Two strictly correlated electrons in an exponential cloud with a dome-shaped core

In continuous three-dimensional space, two electrons have a density ρ that is the sum of a part ∝ (1 − r²/4) for r < 2, holding 0.8, and a part ∝ exp(−r), holding 1.2. Pairs at distance d repel with w = 1/d. V is the least mean repulsion of any plan, a joint distribution of the two positions with density ρ.

Bounds on the repulsion are rounded outwards (lower ones down, upper ones up). Gaps come from the printed numbers.

The distance is at most r₁ + r₂, with equality on opposite sides of the centre. Its mean is therefore at most ∫rρ = 0.8·1.25 + 1.2·3 = 4.6, and as w is falling and convex, V ≥ w(∫rρ) ≥ 0.217. Placing the second electron at −r₁ gives V ≤ ∫ρ/(4r) ≤ 0.338. Convexity also makes it best to match small radii with large ones, since swapping partners brings two distances closer together whenever one pair has both larger radii. With N(r) the mean number within r, the optimal plan has N(r₁) = t and N(r₂) = 2 − t, for t uniform in (0, 1). The two radii meet at r = 1.71.

To bound its energy, cut t into K equal slices. Since w is convex, a pair's mean repulsion in a slice is at least w at its mean distance (Jensen), and at most the chord of w there, drawn across all distances that the positions' ranges allow (w at the least, if they are unbounded). For K = 5, with the chords from unrounded radii:
t | inner radius | outer radius | mean distance | repulsion ≥ | ≤
0 to 0.2 | 0 to 0.846 | 4.56 to ∞ | 0.6192 + 5.973 | 0.1516 | 0.2192
0.2 to 0.4 | 0.846 to 1.11 | 3.43 to 4.56 | 0.98495 + 3.9457 | 0.2028 | 0.2069
0.4 to 0.6 | 1.11 to 1.32 | 2.67 to 3.43 | 1.2162 + 3.0374 | 0.2350 | 0.2382
0.6 to 0.8 | 1.32 to 1.51 | 2.04 to 2.67 | 1.415 + 2.351 | 0.2655 | 0.2689
0.8 to 1 | 1.51 to 1.71 | 1.71 to 2.04 | 1.610 + 1.847 | 0.2892 | 0.2909

Averaging over the slices, with the last upper bound standing for V in gap/V:
K | V ≥ | V ≤ | gap/V | time
1 | 0.217 | 0.584 | 160% | <0.01 s
2 | 0.225 | 0.308 | 36% | <0.01 s
5 | 0.22882 | 0.24482 | 7.0% | <0.01 s
20 | 0.22974 | 0.23156 | 0.79% | 0.02 s
100 | 0.229865 | 0.230049 | 0.080% | 0.1 s
500 | 0.2298778 | 0.2299000 | 0.0097% | 0.5 s

The dual certificate is the Kantorovich potential u, with u′(r) = w′(r + f), where f is the partner's radius, and u(∞) = 0. Then u(r₁) + u(r₂) − w(d) is greatest on the plan, where it equals 0.427, so V = ∫ρu − 0.427. Uncertified values:
r | N(r) | f | w(r + f) | u(r) | u(f)
0.29 | 0.010 | 8.64 | 0.112 | 0.425 | 0.114
0.51 | 0.050 | 6.54 | 0.142 | 0.422 | 0.148
0.76 | 0.150 | 4.99 | 0.174 | 0.415 | 0.186
0.99 | 0.301 | 3.91 | 0.204 | 0.407 | 0.224
1.2 | 0.483 | 3.09 | 0.233 | 0.397 | 0.263
1.3 | 0.581 | 2.74 | 0.248 | 0.391 | 0.284
1.5 | 0.788 | 2.07 | 0.280 | 0.377 | 0.330
1.6 | 0.891 | 1.85 | 0.290 | 0.369 | 0.348
1.8 | 1.073 | 1.64 | 0.291 | 0.352 | 0.366
2.3 | 1.285 | 1.43 | 0.268 | 0.313 | 0.383
3.4 | 1.592 | 1.12 | 0.221 | 0.247 | 0.401
5 | 1.850 | 0.758 | 0.174 | 0.186 | 0.415